Extinction rate of a population with splitting, drift and coalescence

Each site of an infinite chain is empty (0) or holds a particle (1). Strings of adjacent sites change as follows:
1 → 0 at rate 1
010 → 101 at rate 0.5
01 → 10 at rate 0.75
11 → 10 and 11 → 01 at rate 1.5 each
Bound the gap α above the empty state: the supremum of the rates at which the mean particle number decays exponentially from every finite start.

Bounds are rounded outwards (lower ones down, upper ones up). Percentages come from the printed bounds.

Let [w] count the occurrences of a pattern w, with * for any site, and let a prime denote the expected rate of change. Empty sites can be eliminated, as in [10] = [1] − [11]. Then
[1]′ = −0.5[1] − 4[11] + 0.5[111]
[11]′ = −5.75[11] + 1.75[1*1] − 4[111] − 0.5[1*11] − 0.5[11*1] + [1111]
[1*1]′ = 0.5[1] − 0.25[11] − 4.5[1*1] − 1.5[111] + 1.75[1**1] − 2.25[1*11] − 0.75[11*1] − [1111] − 0.5[1**11] + 0.5[1*111] − 0.5[11**1] + 0.5[111*1]
[111]′ = −9.75[111] + 0.5[1*11] + 1.25[11*1] − 4[1111] − [11*11] + [11111]

Lower bounds. These equations need not close. It is enough to find a combination F, at least a multiple of the particle number, with F′ ≤ −γF in every finite configuration; then α ≥ γ.
- F = [1] has F′ = −0.5[1] − 4[11] + 0.5[111]. On the configurations 1, 11, 101, 111, 1001, 1011, 1101, 1111, −F′/F is 0.50, 2.50, 0.50, 3.00, 0.50, 1.83, 1.83, 3.25. In general −F′ − 0.5F = 3.5[11] + 0.5[011] ≥ 0, so α ≥ 0.5.
- F = 12[1] − 7[11] − 3[1*1] + 3[111] = 5[1] + 4[01] + 3[001] has F′ = −7.5[1] − 7[11] + 1.25[1*1] + 9.25[111] − 5.25[1**1] + 11.75[1*11] + 9.5[11*1] − 16[1111] + 1.5[1**11] − 1.5[1*111] + 1.5[11**1] − 3[11*11] − 1.5[111*1] + 3[11111]. On the configurations 1, 11, 101, 111, 1001, 1011, 1101, 1111, −F′/F is 0.63, 1.29, 0.65, 1.18, 0.84, 0.84, 0.92, 1.11. In general −F′ − 0.62F = 0.06[1] + 0.84[11] + 0.36[011] + 5[0011] + 0.61[0101] + 3.75[1001] + 3.64[1100] + 1.5[00011] + 1.5[01001] ≥ 0, so α ≥ 0.62.

Upper bounds. Ending the process once its particles span more than 3 sites only speeds the decay. The shapes 1, 11, 101, 111 then have the generator G = [[−1.5,0,0.5,0], [5,−5.75,0.75,0], [2,0.75,−4.5,0], [0,5,4,−9.75]]. The vector f = (32, 38, 27, 34) has −Gf = (34.5, 38.25, 29, 33.5) ≤ 1.08f, so α ≤ 1.08. Widths 2, 4, 6, 9, 12 with f optimized give 1.50, 0.874, 0.744, 0.7006, 0.6934 (the last in 3 s).

An F with F′ ≥ −γF likewise gives α ≤ γ. Linear programs over the patterns up to each length, verified in integers, give:
length | α ≥ | α ≤ | seconds
1 | 0.500 | 4.00 | 0.2
2 | 0.500 | 1.50 | 0.2
3 | 0.633 | 1.03 | 0.2
4 | 0.667 | 0.836 | 0.3
5 | 0.6835 | 0.759 | 0.4
6 | 0.6900 | 0.725 | 0.8
8 | 0.6917 | 0.7010 | 32

So 0.6917 ≤ α ≤ 0.6934, a width of 0.25% of the upper bound. Counts of single sites reach 72% of the upper bound.